Raising a 2-RDM bound without knowing the answer: one Ge–C σ bond and three Ge–H σ bonds of methylgermane with its Ge–H8 bond stretched to 2.65 Å

Methylgermane (CH₆Ge, SMILES C[GeH3]), with its Ge–H8 bond stretched from 1.49 to 2.65 Å. Bond lengths in Å: C–Ge 1.96; Ge–H6, Ge–H7 1.49. We keep 8 electrons in 8 localized RHF/def2-SVP orbitals, and freeze the other 36. Filled in the mean field: 1 = σ(C–Ge), 2 = σ(Ge–H6), 3 = σ(Ge–H7), 4 = σ(Ge–H8). Empty: 5 = σ*(C–Ge), 6 = σ*(Ge–H6), 7 = σ*(Ge–H7), 8 = σ*(Ge–H8).

H = Σ h_pq E_pq + ½ Σ (pq|rs)(E_pq E_rs − δ_qr E_ps), where E_pq = a_p†a_q + b_p†b_q, and a and b annihilate up and down electrons. Our bounds are for this finite model, defined by these rounded integrals, with h_pq = h_qp, (pq|rs) = (qp|rs) = (rs|pq) and all others zero. Repulsion integrals under 15 were replaced by their mean field. All energies are in millihartree.
h11 = −2651, h22 = −2655, h33 = −2655, h44 = −2008, h55 = −2010, h66 = −2037, h77 = −2037, h88 = −2055, h12 = −75, h13 = −75, h14 = −32, h15 = 159, h16 = −74, h17 = −74, h18 = −28, h23 = −83, h24 = −33, h25 = 66, h26 = −125, h27 = −75, h28 = −43, h34 = −33, h35 = 66, h36 = −75, h37 = −125, h38 = −43, h45 = 62, h46 = −73, h47 = −73, h48 = −290, h56 = 9, h57 = 9, h58 = −6, h67 = −57, h68 = −8, h78 = −8
(11|11) = 572, (11|22) = 265, (11|33) = 265, (11|44) = 207, (11|55) = 463, (11|66) = 285, (11|77) = 285, (11|88) = 262, (22|22) = 577, (22|33) = 270, (22|44) = 212, (22|55) = 280, (22|66) = 487, (22|77) = 287, (22|88) = 265, (33|33) = 577, (33|44) = 212, (33|55) = 280, (33|66) = 287, (33|77) = 487, (33|88) = 265, (44|44) = 408, (44|55) = 218, (44|66) = 224, (44|77) = 224, (44|88) = 360, (55|55) = 421, (55|66) = 291, (55|77) = 291, (55|88) = 265, (66|66) = 456, (66|77) = 296, (66|88) = 271, (77|77) = 456, (77|88) = 271, (88|88) = 364
(15|15) = 105, (16|16) = 15, (17|17) = 15, (25|25) = 16, (26|26) = 113, (27|27) = 16, (28|28) = 16, (35|35) = 16, (36|36) = 16, (37|37) = 113, (38|38) = 16, (48|48) = 117, (56|56) = 19, (57|57) = 19, (58|58) = 17, (67|67) = 18, (68|68) = 18, (78|78) = 18
(11|15) = 69, (11|18) = −15, (11|25) = −33, (11|26) = 40, (11|35) = −33, (11|37) = 40, (11|45) = −31, (11|48) = 60, (11|56) = −29, (11|57) = −29, (11|67) = −19, (11|68) = −17, (11|78) = −17, (22|15) = −43, (22|16) = 37, (22|26) = −82, (22|36) = 37, (22|37) = 39, (22|46) = 36, (22|48) = 61, (22|57) = 24, (22|58) = 18, (22|67) = 22, (22|78) = −20, (33|15) = −43, (33|17) = 37, (33|26) = 39, (33|27) = 37, (33|37) = −82, (33|47) = 36, (33|48) = 61, (33|56) = 24, (33|58) = 18, (33|67) = 22, (33|68) = −20, (44|15) = −28, (44|18) = 21, (44|26) = 25, (44|28) = 22, (44|37) = 25, (44|38) = 22, (44|48) = −72, (44|58) = −17, (44|68) = 24, (44|78) = 24, (55|15) = 53, (55|25) = −18, (55|26) = 37, (55|35) = −18, (55|37) = 37, (55|45) = −21, (55|48) = 58, (55|56) = −16, (55|57) = −16, (66|15) = −40, (66|16) = 26, (66|26) = −69, (66|36) = 25, (66|37) = 37, (66|46) = 28, (66|48) = 60, (77|15) = −40, (77|17) = 26, (77|26) = 37, (77|27) = 25, (77|37) = −69, (77|47) = 28, (77|48) = 60, (88|15) = −35, (88|26) = 33, (88|37) = 33, (88|48) = −28
(15|16) = −15, (15|17) = −15, (46|48) = 16, (47|48) = 16

We want a good lower bound on the energy E of the lowest singlet, and will compare with a trial state only at the end. The variational 2-RDM (two-electron reduced density matrix) lower bound, or bootstrap, is a semidefinite program. Its unknowns are the one- and two-body moments (expectation values), and it minimizes ⟨H⟩ under conditions that the true state meets. The moments that it finds, the minimizer, need not be those of any state. They can be taken real, and averaged over spin rotations. We start with the sum rules ⟨N⟩ = 8, ⟨E_pq N⟩ = 8⟨E_pq⟩ and ⟨S²⟩ = 0, and with ⟨O†O⟩ ≥ 0 for every O that removes two electrons (the P condition), adds two (Q) or moves one (G). At each step we try further conditions, going on to larger ones, up to a limit, if none gains much. We shortlist them by their results, and from that list keep the cheapest that gains at least half as much as the best.

For orbital 1, say, α1 = a1†a1, β1 = b1†b1, α1′ = 1 − α1, n1 = E11, m1 = 2 − n1, S1 is its spin, and z1, s1 and d1 project on zero, single and double occupation. Numbers are computed in floating point unless they are called proved. Proved bounds are rounded outwards. Unproved energies and gains can be off by 1 in their last digit, as we round them so that they add up. Working uses the printed numbers, an expectation value given without working uses the unrounded moments, and a 0 may be a small number rounded.

Step 1. P, Q and G give −12157.170. We show a few of the moments, rounded, in units of 10⁻⁴.
moment | meaning | minimizer
m4 | holes in σ(Ge–H8) | 2113
n8 | electrons in σ*(Ge–H8) | 1975
n6 | electrons in σ*(Ge–H6) | 304
m4n8 | holes in σ(Ge–H8) times electrons in σ*(Ge–H8) | 3832
m2n6 | holes in σ(Ge–H6) times electrons in σ*(Ge–H6) | 453
m3n7 | holes in σ(Ge–H7) times electrons in σ*(Ge–H7) | 453
S6·S8 | spin correlation of σ*(Ge–H6) and σ*(Ge–H8) | −54
S7·S8 | spin correlation of σ*(Ge–H7) and σ*(Ge–H8) | −54
S4·S8 | spin correlation of σ(Ge–H8) and σ*(Ge–H8) | −24
E84² | a pair from σ(Ge–H8) to σ*(Ge–H8) | −5498
E62² | a pair from σ(Ge–H6) to σ*(Ge–H6) | −2030
E73² | a pair from σ(Ge–H7) to σ*(Ge–H7) | −2030

Erdahl's T1 condition is ⟨O†O + OO†⟩ ≥ 0 for any sum O of products of three annihilators. The three-body terms cancel. T2 is like T1, but for products of a creator followed by two annihilators. The negative eigenvalues of the whole T1 matrix, over spin orbitals, add up to −3790 in those units, with most weight on products of the orbitals 458 (4%), 156 (3%), 157 (3%) and 468 (3%). Those of T2 add up to −18197, led by 4†18 (1%), 8†45 (1%), 6†27 (1%) and 7†36 (1%).

To find the numbered tests, we scan thousands of simple inequalities at the minimizer, and pick a few that it breaks, favouring short ones with a large estimated gain.

(1) This tests the amplitude for moving an electron from σ*(Ge–H7) to σ*(Ge–H8) with the T2 operators u = b7†b2a7, v = b5†b2a7 and w = b7†b2a8, writing (u,v) for ⟨u†v + vu†⟩.
(u,u) = ⟨β2α7β7′ + β2′α7′β7⟩ = ⟨½ n7 − d7 − ⅔ S2·S7⟩ = ½(304) − 113 − ⅔(0) = 39
(v,v) = ⟨β2β5′α7 + β2′β5α7′⟩ = ⟨½ n7 + ¼ m2n5 − ¼ m2n7 − ¼ n5n7 − ⅓ S2·S5 − ⅓ S2·S7 + ⅓ S5·S7⟩ = ½(304) + ¼(205) − ¼(219) − ¼(202) − ⅓(2) − ⅓(0) + ⅓(−1) = 97
(w,w) = ⟨β2β7′α8 + β2′β7α8′⟩ = ⟨½ n8 + ¼ m2n7 − ¼ m2n8 − ¼ n7n8 − ⅓ S2·S7 − ⅓ S2·S8 + ⅓ S7·S8⟩ = ½(1975) + ¼(219) − ¼(249) − ¼(304) − ⅓(0) − ⅓(−2) + ⅓(−54) ≈ 887
(u,v) = ⟨b7†b5β2′ − b7†b5α7⟩ = ⟨−½ E75n7 + ⅙ E75m2 + ⅙ E72E25⟩ = −½(−2) + ⅙(77) + ⅙(36) ≈ 19.8
(u,w) = ⟨a8†a7 − a8†a7β2′ − a8†a7β7⟩ = ⟨½ E87 − ½ n7E87 − ⅓ E87m2 + ⅙ E82E27⟩ = ½(360) − ½(2) − ⅓(−93) + ⅙(−44) ≈ 203
(v,w) = ⟨−a8†b5†b7a7⟩ = ⟨−½ E57E87⟩ = −½(3) = −1.5
For O = 5u − v − w, (O,O) = 25(39) + 97 + 887 − 10(19.8) − 10(203) + 2(−1.5) = −272, which is impossible.

T2′ extends T2 by letting each of its two squares add its own single annihilators, on any of the same orbitals, to O. Braces limit O to some orbitals. Three sets in braces give the orbitals for each of O's three factors. Occupation probabilities are only the diagonal of a density matrix: each pattern of up and down electrons on the orbitals gets a nonnegative probability.
A condition's cost is its number of Lagrange multipliers: one for an equation or inequality, and r(r + 1)/2 for each spin block with r rows, which makes 6304 for P, Q and G. Its least eigenvalue is that of its matrix at the current minimizer, in the moments' units, with a row for each distinct product of operators. Its gain is the rise in the bound when we add it and solve again. Higher moments are chosen to make the least eigenvalue as large as possible, even where kept conditions share them.
To search for good orbitals for a type of condition, we estimate the gains of many choices, solve with up to three of the most promising, and list the best. Other candidates may just take the orbitals of a numbered test. In all we solve with 12 conditions, and list 7.
condition | cost | least eigenvalue | gain
(1) alone | 1 | – | 0.145
T2 on {5,7}†{2}{7,8} | 46 | −16 | 0.228
T2′ on {6,7} | 81 | −4.4 | 0.030
occupation probabilities of {5,6,7,8} | 136 | 0.04 | 0.000
T2 on {4,5,6,7,8}†{7}{5,6} | 265 | −20 | 0.762
T1 on {2,3,6,7,8} | 875 | −30 | 0.714
T1 on {1,4}{5,7,8}{1,5,6,7,8} | 900 | −30 | 0.851
We keep T2 on {4,5,6,7,8}†{7}{5,6}, and the bound rises to −12156.408.

Step 2. From here on we mostly pick moments that have changed a lot, or that a test below depends on.
moment | meaning | last minimizer | minimizer
n5 | electrons in σ*(C–Ge) | 254 | 250
m3n8 | holes in σ(Ge–H7) times electrons in σ*(Ge–H8) | 249 | 187
n7n8 | electrons in σ*(Ge–H7) times electrons in σ*(Ge–H8) | 304 | 246
E53² | a pair from σ(Ge–H7) to σ*(C–Ge) | −307 | −341
E85m2 | an electron from σ*(C–Ge) to σ*(Ge–H8), times holes in σ(Ge–H6) | 100 | 119

The negative eigenvalues of T1 add up to −3615, led by 156 (4%), 458 (4%), 347 (3%) and 248 (3%). Those of T2 add up to −17438, led by 4†18 (2%), 8†45 (1%), 6†27 (1%) and 7†36 (1%).

(2) This tests the amplitude for moving an electron from σ*(C–Ge) to σ*(Ge–H8) with the T2 operators u = b5†b2a5, v = b8†b2a5 and w = b5†b2a8.
(u,u) = ⟨β2α5β5′ + β2′α5′β5⟩ = ⟨½ n5 − d5 − ⅔ S2·S5⟩ = 18
(v,v) = ⟨β2α5β8′ + β2′α5′β8⟩ = ⟨½ n5 − ¼ m2n5 + ¼ m2n8 − ¼ n5n8 − ⅓ S2·S5 − ⅓ S2·S8 + ⅓ S5·S8⟩ = 65
(w,w) = ⟨β2β5′α8 + β2′β5α8′⟩ = ⟨½ n8 + ¼ m2n5 − ¼ m2n8 − ¼ n5n8 − ⅓ S2·S5 − ⅓ S2·S8 + ⅓ S5·S8⟩ = 885
(u,v) = ⟨b8†b5β2′ − b8†b5α5⟩ = ⟨−½ n5E85 + ⅙ E85m2 + ⅙ E82E25⟩ = 37
(u,w) = ⟨a8†a5 − a8†a5β2′ − a8†a5β5⟩ = ⟨½ E85 − ½ n5E85 − ⅓ E85m2 + ⅙ E82E25⟩ = −129
(v,w) = ⟨−a8†b8†b5a5⟩ = ⟨−½ E85²⟩ = 11
For O = 7u − 3v + w, (O,O) = 49(18) + 9(65) + 885 − 42(37) + 14(−129) − 6(11) = −1074, which is impossible.

Doublet or quartet limits O to that spin. We can ask that a few orbitals have a positive reduced density matrix, with only the electron numbers and spins that the other orbitals can complete. Its higher moments are new unknowns, shared with any other condition on those orbitals. A density matrix has a row for each allowed state.
We solve with 12 conditions, and list 8.
condition | cost | least eigenvalue | gain
(2) with any coefficients | 6 | −19 | 0.111
density matrix of {5,6,8} | 105 | −3.6 | 0.361
(2) for every choice of orbitals | 336 | – | 0.142
T2 on {5,6,8}†{5,8}{5,6,8} | 345 | −37 | 0.322
T1 on {1,2,5,6,8} | 875 | −30 | 0.507
T1 on {1,4}{5,7,8}{1,5,6,7,8} | 900 | −31 | 0.543
T1 on {5,6}{1,2,4,8}{5,6,7,8} | 1252 | −26 | 0.525
quartet T2 on {2,5,6,7,8} | 1275 | −48 | 1.111
We keep quartet T2 on {2,5,6,7,8}, and the bound rises to −12155.297.

Step 3.
moment | meaning | last minimizer | minimizer
n7 | electrons in σ*(Ge–H7) | 294 | 287
m3n6 | holes in σ(Ge–H7) times electrons in σ*(Ge–H6) | 243 | 147
m4n7 | holes in σ(Ge–H8) times electrons in σ*(Ge–H7) | 327 | 351
n6n7 | electrons in σ*(Ge–H6) times electrons in σ*(Ge–H7) | 237 | 136
E84 | an electron from σ(Ge–H8) to σ*(Ge–H8) | 494 | 482

The negative eigenvalues of T1 add up to −2834, led by 347 (6%), 158 (4%), 268 (4%) and 256 (4%). Those of T2 add up to −13239, led by 4†18 (2%), 4†26 (2%), 8†37 (2%) and 4†37 (1%).

(3) An odd number of electrons in σ(Ge–H7), σ(Ge–H8) and σ*(Ge–H7) leaves a net spin. With Y = m3 + m4 − n7 − 1 and T = S3 + S4 + S7, Y + 2Tz is odd, so its square is at least 1, and averaging over rotations gives 3Y² + 4T² ≥ 3.
⟨Y²⟩ = ⟨1 − m3 − m4 + 3 n7 + 2 z3 + 2 z4 + 2 d7 + 2 m3m4 − 2 m3n7 − 2 m4n7⟩ = 10000 − 231 − 2129 + 3(287) + 2(108) + 2(1004) + 2(103) + 2(188) − 2(416) − 2(351) = 9773
⟨T²⟩ = ⟨¾ s3 + ¾ s4 + ¾ s7 + 2 S3·S4 + 2 S3·S7 + 2 S4·S7⟩ = ¾(15) + ¾(121) + ¾(81) + 2(−10) + 2(0) + 2(−13) ≈ 117
⟨3Y² + 4T² − 3⟩ = 3(9773) + 4(117) − 30000 = −213, which is impossible.

(4) This tests the amplitude for moving a pair from σ(Ge–H6) to σ(Ge–H7) with the T2 operators u = b3†a2b6, v = b2†a3b6 and w = b3†a2b8.
(u,u) = ⟨α2β3′β6 + α2′β3β6′⟩ = ⟨½ m2 − ¼ m2m3 − ¼ m2n6 + ¼ m3n6 + ⅓ S2·S3 − ⅓ S2·S6 − ⅓ S3·S6⟩ = 3
(v,v) = ⟨β2′α3β6 + β2α3′β6′⟩ = ⟨½ m3 − ¼ m2m3 + ¼ m2n6 − ¼ m3n6 + ⅓ S2·S3 − ⅓ S2·S6 − ⅓ S3·S6⟩ = 135
(w,w) = ⟨α2β3′β8 + α2′β3β8′⟩ = ⟨½ m2 − ¼ m2m3 − ¼ m2n8 + ¼ m3n8 + ⅓ S2·S3 − ⅓ S2·S8 − ⅓ S3·S8⟩ = 68
(u,v) = ⟨−a3†b3†b2a2⟩ = ⟨−½ E32²⟩ = −37
(u,w) = ⟨−b8†b6α2′ + b8†b6β3′⟩ = ⟨−⅓ E86m2 + ⅙ E86m3 + ⅙ E82E26 + ⅙ E83E36⟩ = −20
(v,w) = 0
For O = 4u + v + w, (O,O) = 16(3) + 135 + 68 + 8(−37) + 8(−20) + 2(0) = −205, which is impossible.

Three-positivity is ⟨O†O⟩ ≥ 0 for every O with terms of degree one and three, with the three-body moments as new unknowns.
We solve with 23 conditions, and list 12. From a long list like this one we also drop some at random, but never the best of all.
condition | cost | least eigenvalue | gain
(4) with any coefficients | 6 | −11 | 0.042
(3) for every choice of orbitals | 56 | – | 0.012
T2′ on {1,8} | 81 | −4.9 | 0.015
density matrix of {3,4,7} | 105 | −1.1 | 0.245
occupation probabilities of {3,4,7,8} | 136 | −0.13 | 0.012
density matrix of {3,5,7,8} | 945 | −1.0 | 0.608
three-positivity on {3,7,8} | 1094 | −18 | 0.193
T1 on {4,8}{2,3,4}{3,5,6,7,8} | 1366 | −34 | 0.486
T1 on {2,4,5,6,7,8} | 2695 | −43 | 0.714
T2′ on {3,4,7,8} | 2928 | −37 | 0.366
T2 on {1,3,4,7,8}†{7,8}{1,3,4,8} | 3480 | −31 | 0.331
quartet T2 on {3,4,5,6,7,8}†{1,4,5,7,8}{3,4,5,7,8} | 4095 | −39 | 1.113
We keep the density matrix of {3,5,7,8}, and the bound rises to −12154.689.

Step 4.
moment | meaning | last minimizer | minimizer
m1 | holes in σ(C–Ge) | 219 | 210
n5n7 | electrons in σ*(C–Ge) times electrons in σ*(Ge–H7) | 169 | 44
n7n8 | electrons in σ*(Ge–H7) times electrons in σ*(Ge–H8) | 314 | 155
E84² | a pair from σ(Ge–H8) to σ*(Ge–H8) | −5491 | −5499
E81n8 | an electron from σ(C–Ge) to σ*(Ge–H8), times electrons in σ*(Ge–H8) | 54 | 61

The negative eigenvalues of T2 add up to −10299, led by 4†18 (3%), 8†45 (2%), 4†26 (2%) and 8†48 (1%).

(5) This tests the amplitude for moving an electron from σ(C–Ge) to σ*(Ge–H8) with the T2 operators u = b1†a1a8 and v = b8†a1a8.
(u,u) = ⟨α1β1′α8 + α1′β1α8′⟩ = ⟨½ m1 − z1 + ⅔ S1·S8⟩ = ½(210) − 98 + ⅔(−6) = 3
(v,v) = ⟨α1α8β8′ + α1′α8′β8⟩ = ⟨½ n8 − d8 + ⅔ S1·S8⟩ = ½(1974) − 883 + ⅔(−6) = 100
(u,v) = ⟨b8†b1α1′ − b8†b1α8⟩ = ⟨−½ E81n8 + ½ E81m1⟩ = −½(61) + ½(2) = −29.5
For O = 5u + v, (O,O) = 25(3) + 100 + 10(−29.5) = −120, which is impossible.

We solve with 7 conditions, and list 4.
condition | cost | least eigenvalue | gain
(5) with any coefficients | 3 | −5.9 | 0.022
T2′ on {2,4,6,8} | 2928 | −25 | 0.284
quartet T2 on {1,2,3,4,6,8} | 4095 | −33 | 0.964
T2 on {1,2,3,4}†{3,6,8}{1,2,4,6} | 5268 | −22 | 0.268
We keep quartet T2 on {1,2,3,4,6,8}, and the bound rises to −12153.725.

Step 5.
moment | meaning | last minimizer | minimizer
m1n8 | holes in σ(C–Ge) times electrons in σ*(Ge–H8) | 326 | 261
m2n8 | holes in σ(Ge–H6) times electrons in σ*(Ge–H8) | 204 | 149
n5n8 | electrons in σ*(C–Ge) times electrons in σ*(Ge–H8) | 310 | 251
E21 | an electron from σ(C–Ge) to σ(Ge–H6) | 18 | 25
E51E61 | electrons from σ(C–Ge) to σ*(C–Ge) and from σ(C–Ge) to σ*(Ge–H6) | 278 | 318

The negative eigenvalues of T1 add up to −1294, led by 458 (6%), 347 (4%), 468 (4%) and 236 (4%). Those of T2 add up to −5591, led by 4†18 (3%), 8†45 (2%), 8†48 (2%) and 1†48 (2%).

We solve with 7 conditions, and list 4.
condition | cost | least eigenvalue | gain
T2′ on {4,5,8} | 606 | −8.1 | 0.008
three-positivity on {4,5,8} | 1094 | −4.4 | 0.016
T2′ on {2,4,6,8} | 2928 | −4.9 | 0.029
T1 on {2,3,4,5,6,7,8} | 6958 | −28 | 0.916
The last addition has cut the gain of T2′ on {2,4,6,8} from 0.284 to 0.029. We keep T1 on {2,3,4,5,6,7,8}, and the bound rises to −12152.809.

Step 6.
moment | meaning | last minimizer | minimizer
m2m4 | holes in σ(Ge–H6) times holes in σ(Ge–H8) | 134 | 77
m4n6 | holes in σ(Ge–H8) times electrons in σ*(Ge–H6) | 273 | 209
n6n7 | electrons in σ*(Ge–H6) times electrons in σ*(Ge–H7) | 116 | 69
E31 | an electron from σ(C–Ge) to σ(Ge–H7) | 24 | 30
E41 | an electron from σ(C–Ge) to σ(Ge–H8) | 106 | 122

The negative eigenvalues of T1 add up to −501, led by 157 (8%), 137 (6%), 145 (6%) and 156 (5%). Those of T2 add up to −2397, led by 5†15 (3%), 4†18 (2%), 1†48 (2%) and 1†37 (2%).

We solve with 10 conditions, and list 7.
condition | cost | least eigenvalue | gain
occupation probabilities of {1,2,4,6} | 136 | 0.06 | 0.000
T2′ on {2,4,6,8} | 2928 | −0.61 | 0.000
quartet T2 on {1,4,5,6,7,8} | 4095 | −12 | 0.252
three-positivity on {1,2,4,6} | 5732 | −16 | 0.111
T2 on {1,2,4,5,6,8}†{1,5,6}{1,2,4,5} | 8745 | −13 | 0.086
all of T1 | 15792 | −17 | 0.914
T2 on {1,2,4,5,6,8}†{1,5,6,8}{1,2,4,5,6,8} | 22098 | −20 | 0.218
We keep all of T1, and the bound rises to −12151.895.

Step 7.
moment | meaning | last minimizer | minimizer
m1m2 | holes in σ(C–Ge) times holes in σ(Ge–H6) | 83 | 47
m1m4 | holes in σ(C–Ge) times holes in σ(Ge–H8) | 198 | 149
m1n6 | holes in σ(C–Ge) times electrons in σ*(Ge–H6) | 93 | 50
E65² | a pair from σ*(C–Ge) to σ*(Ge–H6) | 46 | 34
E75² | a pair from σ*(C–Ge) to σ*(Ge–H7) | 49 | 35

The whole T1 matrix has hardly any negative part. The negative eigenvalues of T2 add up to −610, led by 8†48 (5%), 5†15 (3%), 6†26 (3%) and 4†48 (3%).

We solve with 5 conditions, and list 3.
condition | cost | least eigenvalue | gain
density matrix of {2,3,4,6} | 945 | −0.18 | 0.077
T1 on {1,2,3,4,5,6,7} | 6958 | 0.22 | 0.000
T2 on {4,5,6,7,8}†{2,6,7,8}{2,5,6,7,8} | 8535 | −4.0 | 0.058
We keep the density matrix of {2,3,4,6}, and the bound rises to −12151.818.

We stop here, as the conditions' gains have become small next to their total so far.

How much is still missing? The bound has risen by 5.352, while the sum of T2's negative eigenvalues, in units of 10⁻⁴, has gone from −18197 to −528. But that sum can't see what T2 itself misses, so a small one doesn't mean a small gap. To know, we need an upper bound.
A configuration lists the number of electrons in each orbital. The upper bound comes from a trial state, here the lowest singlet eigenvector, at −12150.809. Its main configurations, with their weights rounded down, are 22220000 87.4%, 22200002 8.0%, 20220200 0.73%, 22020020 0.73%, 02222000 0.67%, 22200101 0.52%. So the gap was 6.361 and is now 1.009, with 84% of it closed.

These seven additions cost 30275. Leaving out each addition in turn would lose 0.001, 0.035, 0.059, 0.020, 0.000, 0.919 and 0.077. So T1 on {2,3,4,5,6,7,8} could now be dropped. For comparison, P, Q and G would leave 1.261 with all of T1 at a cost of 15792, or 0.076 with all of T2′ at a cost of 164856.

For the conditions that we kept, the Lagrange multipliers write H as a constant plus terms with nonnegative expectation values (a sum-of-squares certificate, too long to print). Rounding them and the trial state, checking in exact arithmetic and rounding the result outwards proves −12151.819 ≤ E ≤ −12150.809.
Evaluating the certificate in the trial state shows where the remaining gap is, rounded so as to add up: 0.040 in P, 0.053 in Q, 0.236 in G, 0.005 in T2 on {4,5,6,7,8}†{7}{5,6}, 0.059 in quartet T2 on {2,5,6,7,8}, 0.057 in the density matrix of {3,5,7,8}, 0.040 in quartet T2 on {1,2,3,4,6,8}, 0.474 in all of T1 and 0.045 in the density matrix of {2,3,4,6}. The other condition has under 0.001.